Building the Kantorovich potential of six electrons on 13 sites of a simple cubic lattice

A finite lattice model has six electrons, at most one per site. The sites are A (1,0,0), B (2,0,0), C (1,1,0), D (2,1,0), E (1,2,0), F (0,0,1), G (1,0,1), H (2,0,1), J (1,1,1), K (2,1,1), L (1,0,2), M (2,0,2), P (1,1,2). The Coulomb pair energy 36/r is rounded to w = 36, 25, 21, 18, 16, 15, 13, 12 at squared distances r² = 1, 2, 3, 4, 5, 6, 8, 9. The mean occupations are ρ = A 0.4, B 0.45, C 0.45, D 0.25, E 0.2, F 0.55, G 0.5, H 0.35, J 0.9, K 0.3, L 0.7, M 0.7, P 0.25. A plan is a mixture of configurations (lists of occupied sites) with these means, and V is the least mean repulsion of any plan. No quantum state with these occupations has less.

The pair energies are
   B  C  D  E  F  G  H  J  K  L  M  P
A 36 36 25 18 25 36 25 25 21 18 16 16
B    25 36 16 16 25 36 21 25 16 18 15
C       36 36 21 25 21 36 25 16 15 18
D          25 15 21 25 25 36 15 16 16
E             15 16 15 25 21 13 12 16
F                36 18 25 16 25 16 21
G                   36 36 25 36 25 25
H                      25 36 25 36 21
J                         36 25 21 36
K                            21 25 25
L                               36 36
M                                  25

Given any potential u on the sites, call a configuration's repulsion minus its sum of u its net energy. If c is the lowest of the 1716 net energies, averaging gives V ≥ c + Σ u_i ρ_i. Start from u = 0. The lowest configuration is ADEFMP, so V ≥ c = 25 + 18 + 25 + 16 + 16 + 25 + 15 + 16 + 16 + 15 + 12 + 16 + 16 + 21 + 25 = 277.

If every lowest configuration has at most k electrons in a set S, but ρ(S) > k, raising u on S by δ gains δ(ρ(S) − k), until a fuller configuration ties. Each step scans many sets for an S with a large gain. It lists the configurations that are lowest, then one that ties with them soonest and its present net energy.
1. S = ACGJ has ρ = 2.25 but gets 1 from ADEFMP. ADEFJM has 2 there, at 304, so δ = 27. Now u = (27, 0, 27, 0, 0, 0, 27, 0, 27, 0, 0, 0, 0), c = 250, V ≥ 310.75.
2. S = BCDFGHJKL has ρ = 4.45 but gets at most 3 from ADEFJM, ADEFMP. BCEFGM has 4 there, at 317 − 27 − 27 = 263, so δ = 13. Now u = (27, 13, 40, 13, 0, 13, 40, 13, 40, 13, 13, 0, 0), c = 211, V ≥ 329.6.
3. S = DGHJKLMP has ρ = 3.95 but gets at most 3 from ADEFJM, BCEFGM. CDFHJL has 4 there, at 353 − 40 − 13 − 13 − 13 − 40 − 13 = 221, so δ = 10. Now u = (27, 13, 40, 23, 0, 13, 50, 23, 50, 23, 23, 10, 10), c = 181, V ≥ 339.1.
4. S = GHJKLMP has ρ = 3.7 but gets at most 3 from ADEFJM, CDFHJL. CDGJLM has 4 there, at 384 − 40 − 23 − 50 − 50 − 23 − 10 = 188, so δ = 7. Now u = (27, 13, 40, 23, 0, 13, 57, 30, 57, 30, 30, 17, 17), c = 160, V ≥ 344.
5. S = HJKMP has ρ = 2.5 but gets 2 from CDFHJL, CDGJLM. BCGJMP has 3 there, at 366 − 13 − 40 − 57 − 57 − 17 − 17 = 165, so δ = 5. Now u = (27, 13, 40, 23, 0, 13, 57, 35, 62, 35, 30, 22, 22), c = 150, V ≥ 346.5.
6. S = BEFGHKLM has ρ = 3.75 but gets at most 3 from BCGJMP, CDFHJL, CDGJLM, CDGJMP. BCFJLM has 4 there, at 332 − 13 − 40 − 13 − 62 − 30 − 22 = 152, so δ = 2. Now u = (27, 15, 40, 23, 2, 15, 59, 37, 62, 37, 32, 24, 22), c = 144, V ≥ 348.
7. S = ABFGHJKLMP has ρ = 5.1 but gets at most 5 from BCFJLM, BCGJLM, BCGJMP, BCGKMP, CDFHJL, CDGJLM, DEFGJM. AFJKLM has 6 there, at 351 − 27 − 15 − 62 − 37 − 32 − 24 = 154, so δ = 10. Now u = (37, 25, 40, 23, 2, 25, 69, 47, 72, 47, 42, 34, 32), c = 94, V ≥ 349.
8. S = EHLMP has ρ = 2.2 but gets at most 2 from AFJKLM, BCFJLM, BCGJLM, BCGJMP, BCGKMP, BFGJKM. AEFHJL has 3 there, at 322 − 37 − 2 − 25 − 47 − 72 − 42 = 97, so δ = 3. Now u = (37, 25, 40, 23, 5, 25, 69, 50, 72, 47, 45, 37, 35), c = 88, V ≥ 349.6.
9. S = CDEFGHJKM has ρ = 4.2 but gets 4 from AEFHJL, AFJKLM, BCFJLM, BCGJLM, BCGJMP, BCGKMP, BEGJLM. BEFGJM has 5 there, at 323 − 25 − 5 − 25 − 69 − 72 − 37 = 90, so δ = 2. Now u = (37, 25, 42, 25, 7, 27, 71, 52, 74, 49, 45, 39, 35), c = 80, V ≥ 350.
10. S = DHM has ρ = 1.3 but gets 1 from AEFHJL, AFJKLM, BCFJLM, BCGJLM, BCGJMP, BCGKMP, BEFGJM, BEGJLM, CFGKMP. ADFHJL has 2 there, at 341 − 37 − 25 − 27 − 52 − 74 − 45 = 81, so δ = 1. Now u = (37, 25, 42, 26, 7, 27, 71, 53, 74, 49, 45, 40, 35), c = 79, V ≥ 350.3.
11. S = CDEJK has ρ = 2.1 but gets 2 from ADFHJL, ADFJLM, AEFHJL, AEFHJM, AEHJLM, AFJKLM, BCFJLM, BCGJLM, BCGJMP, BCGKMP, BEFGJM, BEGJLM, CFGKMP. AEGJKM has 3 there, at 358 − 37 − 7 − 71 − 74 − 49 − 40 = 80, so δ = 1. Now u = (37, 25, 43, 27, 8, 27, 71, 53, 75, 50, 45, 40, 35), c = 77, V ≥ 350.4.
12. S = CDEJKLP has ρ = 3.05 but gets at most 3 from 15 configurations. AEJKLM has 4 there, at 333 − 37 − 8 − 75 − 50 − 45 − 40 = 78, so δ = 1. Now u = (37, 25, 44, 28, 9, 27, 71, 53, 76, 51, 46, 40, 36), c = 74, V ≥ 350.45.

The lowest configurations can now be mixed into ρ, and such a plan attains the bound:
probability | configuration | repulsion | sum of u
0.25 | ADFHJL | 341 | 267
0.15 | BCGJMP | 366 | 292
0.15 | BEGJLM | 341 | 267
0.1 | AFJKLM | 351 | 277
0.05 | AEHJLM | 335 | 261
0.05 | BCFJLM | 332 | 258
0.05 | BCGJLM | 376 | 302
0.05 | BCGKMP | 341 | 267
0.05 | CFGJKM | 383 | 309
0.05 | CFGKMP | 343 | 269
0.05 | CFHJKL | 371 | 297
Hence V = 0.25·341 + 0.15·366 + 0.15·341 + 0.1·351 + 0.05·335 + 0.05·332 + 0.05·376 + 0.05·341 + 0.05·383 + 0.05·343 + 0.05·371 = 350.45, which is 56.64 below the mean field, Σ_{i<j} w_ij ρ_i ρ_j = 407.09. Relative to that 56.64, the gap was 130% initially, 20% after step 3, 4.3% after step 6, 0.79% after step 9 and 0.088% after step 11.